A Schur complement for the Ising model in a tilted field on an open chain of three sites

The bonds ⟨ij⟩ are 1–2, 2–3. With Pauli matrices, H = Σ J ZᵢZⱼ − Σ h Xᵢ − Σ b Zᵢ. Enclose the lowest eigenvalue E₀ for
  (a) J = 2; h = 2; b = 1
  (b) J = −3; h = 1; b = 2
  (c) J = −1; h = 1; b = 1

Bounds, including intermediate ones, are rounded outwards (lower ones down, upper ones up). Percentages come from the rounded numbers as printed.

(a) No off-diagonal element is positive, so by Perron–Frobenius some ground state is nonnegative and has every symmetry. Up to the site permutation (1 3), the amplitudes (with their weights) are ψ₁ on ↑↑↑ (1), ψ₂ on ↓↑↑ (2), ψ₃ on ↑↓↑ (1), ψ₄ on ↓↓↑ (2), ψ₅ on ↓↑↓ (1), ψ₆ on ↓↓↓ (1). The weight w counts the configurations that share an amplitude. H is symmetric for the squared norm Σ wψ², and ⟨H⟩ = Σ wψ(Hψ)/Σ wψ². On the amplitudes, H acts as
  (Hψ)₁ = ψ₁ − 4ψ₂ − 2ψ₃
  (Hψ)₂ = −2ψ₁ − ψ₂ − 2ψ₄ − 2ψ₅
  (Hψ)₃ = −2ψ₁ − 5ψ₃ − 4ψ₄
  (Hψ)₄ = −2ψ₂ − 2ψ₃ + ψ₄ − 2ψ₆
  (Hψ)₅ = −4ψ₂ − 3ψ₅ − 2ψ₆
  (Hψ)₆ = −4ψ₄ − 2ψ₅ + 7ψ₆

Single out ψ₃, which has the lowest diagonal entry. Call its index a, and write Hₐₖ for the coefficient of ψₖ in (Hψ)ₐ. The block Q of the other amplitudes has no positive off-diagonal element. So for any positive vector u, it exceeds the diagonal matrix of the ratios dₖ = (Qu)ₖ/uₖ by a sum of squares. Eliminating those amplitudes then proves H ≥ E, if E is below every dₖ and Σₖ HₐₖHₖₐ/(dₖ − E) ≤ Hₐₐ − E. With u = (5, 5, 4, 6, 2) the ratios are −3, −7, −5/2, −7, −7, and E = −7.5 passes:
  4/(−3 + 7.5) + 8/(−5/2 + 7.5) ≤ 2.4889 ≤ −5 + 7.5 = 2.5.

For an upper bound, ψ = (8, 7, 19, 7, 8, 3) has Hψ = (−58, −53, −139, −51, −58, −23) and ⟨H⟩ = (−464 − 742 − 2641 − 714 − 464 − 69)/(64 + 98 + 361 + 98 + 64 + 9) = −2547/347 ≤ −7.3400. Second-order perturbation theory, Hₐₐ − Σₖ HₐₖHₖₐ/(Hₖₖ − Hₐₐ), gives −5 − 2/3 − 4/3 = −7, provably too high.

Hence −7.5 ≤ E₀ ≤ −7.3400, a gap of 6.8% of the trial energy's depth below the best unsymmetrized configuration (at −5). Numerically (uncertified) E₀ ≈ −7.3416, so the lower bound has 99% of the slack.

(b) Now
  (Hψ)₁ = −12ψ₁ − 2ψ₂ − ψ₃
  (Hψ)₂ = −ψ₁ − 2ψ₂ − ψ₄ − ψ₅
  (Hψ)₃ = −ψ₁ + 4ψ₃ − 2ψ₄
  (Hψ)₄ = −ψ₂ − ψ₃ + 2ψ₄ − ψ₆
  (Hψ)₅ = −2ψ₂ + 8ψ₅ − ψ₆
  (Hψ)₆ = −2ψ₄ − ψ₅

Single out ψ₁. With u = (1, …, 1) the ratios are −4, 2, −1, 5, −3, and E = −12.32 passes:
  2/(−4 + 12.32) + 1/(2 + 12.32) ≤ 0.3103 ≤ −12 + 12.32 = 0.32.

With u = (4, 3, 1, 1, 1) the ratios are −5/2, 10/3, −6, −1, −3, and E = −12.27 passes:
  2/(−5/2 + 12.27) + 1/(10/3 + 12.27) ≤ 0.2688 ≤ −12 + 12.27 = 0.27.

For an upper bound, ψ = (30, 3, 2, 0, 0, 0) has Hψ = (−368, −36, −22, −5, −6, 0) and ⟨H⟩ = (−11040 − 216 − 44)/(900 + 18 + 4) = −5650/461 ≤ −12.2559. Second-order perturbation theory gives −12 − 1/5 − 1/16 ≈ −12.263, within the bounds.

Hence −12.27 ≤ E₀ ≤ −12.2559, a gap of 5.5% of the trial energy's depth below the best unsymmetrized configuration (at −12). Numerically E₀ ≈ −12.2620, so the lower bound has 57% of the slack.

(c) Now
  (Hψ)₁ = −5ψ₁ − 2ψ₂ − ψ₃
  (Hψ)₂ = −ψ₁ − ψ₂ − ψ₄ − ψ₅
  (Hψ)₃ = −ψ₁ + ψ₃ − 2ψ₄
  (Hψ)₄ = −ψ₂ − ψ₃ + ψ₄ − ψ₆
  (Hψ)₅ = −2ψ₂ + 3ψ₅ − ψ₆
  (Hψ)₆ = −2ψ₄ − ψ₅ + ψ₆

Single out ψ₁. With u = (1, …, 1) the ratios are −3, −1, −2, 0, −2, and E = −5.9 passes:
  2/(−3 + 5.9) + 1/(−1 + 5.9) ≤ 0.8938 ≤ −5 + 5.9 = 0.9.

With u = (3, 2, 1, 1, 1) the ratios are −5/3, 0, −5, −4, −2, and E = −5.68 passes:
  2/(−5/3 + 5.68) + 1/(0 + 5.68) ≤ 0.6744 ≤ −5 + 5.68 = 0.68.

For an upper bound, ψ = (29, 7, 5, 2, 2, 1) has Hψ = (−164, −40, −28, −11, −9, −5) and ⟨H⟩ = (−4756 − 560 − 140 − 44 − 18 − 5)/(841 + 98 + 25 + 8 + 4 + 1) = −5523/977 ≤ −5.6530. Second-order perturbation theory gives −5 − 1/2 − 1/6 ≈ −5.667, within the bounds.

Hence −5.68 ≤ E₀ ≤ −5.6530, a gap of 4.1% of the trial energy's depth below the best unsymmetrized configuration (at −5). Numerically E₀ ≈ −5.6539, so the lower bound has 97% of the slack.